Relaxation rate of a kinetically constrained three-state chain

In equilibrium the sites of an infinite chain independently hold 0, 1 or 2, with probabilities 1/6, 1/2 and 1/3. Site i is redrawn at rate 1 in the surroundings 0·0, 0·1, 0·2, 1·1, 1·2, 2·1 (the dot is site i), and is frozen otherwise. Bound the generator's gap Δ.

All bounds are rounded outwards (lower ones down, upper ones up). The percentage width comes from the printed bounds, as does the percentage after “at least”, which is rounded down.

Minus the generator is H = Σhᵢ, where hᵢ = g(1 − average over site i), and the rate g depends on the context, which is written with a dot for that site. A site with 1 on its right is always mobile, so that string can spread to free any site, and only constants are invariant.

On 2 free sites (in parentheses) between fixed ones, the slowest blocks of H are
0(00,01,02,10,11,12,20,21,22)0: [[10,−3,−2,−3,0,0,−2,0,0], [−1,8,−2,0,−3,0,0,−2,0], [−1,−3,9,0,0,−3,0,0,−2], [−1,0,0,3,0,0,−2,0,0], [0,−1,0,0,3,0,0,−2,0], [0,0,−1,0,0,3,0,0,−2], [−1,0,0,−3,0,0,4,0,0], [0,−1,0,0,−3,0,0,4,0], [0,0,−1,0,0,−3,0,0,4]]/6, characteristic polynomial x(x − 1)⁴(6x² − 12x + 1)², eigenvalues 0, (6 − √30)/6 (×2), 1 (×4), (6 + √30)/6 (×2)
1(00,01,02,11,12,21,22)0: [[5,−3,−2,0,0,0,0], [−1,8,−2,−3,0,−2,0], [−1,−3,9,0,−3,0,−2], [0,−1,0,3,0,−2,0], [0,0,−1,0,3,0,−2], [0,−1,0,−3,0,4,0], [0,0,−1,0,−3,0,4]]/6, characteristic polynomial x(x − 1)²(36x² − 72x + 31)(6x² − 12x + 1), eigenvalues 0, (6 − √30)/6, (6 − √5)/6, 1 (×2), (6 + √5)/6, …

Upper bounds. A test function Σₓe^(ikx)uₓ gives Δ ≤ f/S, its Dirichlet form over its variance, per site. Below, [w] is 1 where the string w occurs and 0 elsewhere. For u = [222] at k = 0, f sums probability × rate × |change|² over one direction of each move that contributes: 0(2→0)22 1/162 × 1/6 × 1; 0(2→1)22 1/162 × 1/2 × 1; 1(2→0)22 1/54 × 1/6 × 1; 1(2→1)22 1/54 × 1/2 × 1; 22(2→0)1 1/54 × 1/6 × 1; 22(2→1)1 1/54 × 1/2 × 1. S is the Fourier sum of the covariances at all distances. The best few distinct bounds from each length of string, with k the best multiple of π/2 or π/3 for each u:
u | mean | covariance at distance 0, 1, … | k | S | f | Δ ≤
[0] | 1/6 | 5/36 | 0 | 5/36 | 5/48 | 3/4
[20] | 1/18 | 17/324, −1/324 | π | 19/324 | 19/648 | 1/2
[22] | 1/9 | 8/81, 2/81 | 0 | 4/27 | 7/81 | 7/12
[120] | 1/36 | 35/1296, −1/1296, −1/1296 | π/2 | 37/1296 | 1/48 | 27/37
[222] | 1/27 | 26/729, 8/729, 2/729 | 0 | 46/729 | 7/243 | 21/46
Optimizing u on 1, 2, 3, 4, 5 sites (2, 6, 18, 54, 162 parameters, 0.1 s) gives Δ ≤ 3/4, 0.407, 0.268, 0.252, 0.249 at k = 0, 13π/24, 25π/48, 25π/48, π/2.

Lower bounds. Let εₘ be the least nonzero level of m consecutive terms with the worst fixed boundary. Terms more than 1 apart commute, so their products are ≥ 0, and ‖h‖ ≤ 1. Squaring the block and adding its translates, as Knabe did, then gives Δ ≥ (mεₘ − 1)/(m − 1), which no length below makes positive. More flexibly, a semidefinite program makes Σᵢⱼhᵢhⱼ/(m − |i − j|) − γΣhᵢ/m + Y⊗1 − 1⊗Y ≥ 0 on the block, where Y acts on the excited states of m − 1 terms, within each class of strings that they connect. Over all translates Y cancels and only distant products are missing, so H² ≥ γH and Δ ≥ γ.
m | largest matrix | εₘ ≥ | that boundary | unknowns in Y | γ | seconds
2 | 9 | 0.0871 | 0…0 | 18 | fails (≈ −0.75) | 0.04
3 | 27 | 0.0135 | 1…0 | 260 | 0.0238 | 0.1
4 | 81 | 0.0139 | 1…0 | 3009 | 0.0501 | 8
5 | 243 | 0.0139 | 1…0 | – | not run | 0.2

What mattered at m = 3. Each version of that inequality is limited by a worst block state (uncertified), whose products at distance 0, 1, … add up to about the best γ, in units of its energy. With Y = 0 it has 7, 50, 43% of its energy on successive terms, whereas Y forces equal shares.
version | % of its energy in the leading contexts | products by distance | γ
Y = 0 | 0·0: 84, 0·1: 5, 1·1: 5, 0·2: 3, the rest: 3 | 1.000, −1.480, ≈0 | none
no products beyond distance 1 | 0·0: 98, 0·1: 1, 0·2: <1, the rest: 1 | 1.000, −1.709 | none
full | 2·1: 69, 1·2: 13, 1·1: 8, 0·2: 5, the rest: 5 | 1.0000, −1.0468, 0.0706 | 0.0238

So 0.0501 ≤ Δ ≤ 0.249, a width of 80% of the upper bound. The level ε₅ ≤ 0.0140, with <1, 1, 13, 51, 35% of its energy on successive terms, lies at least 72% below Δ: the ends put it inside the bulk gap.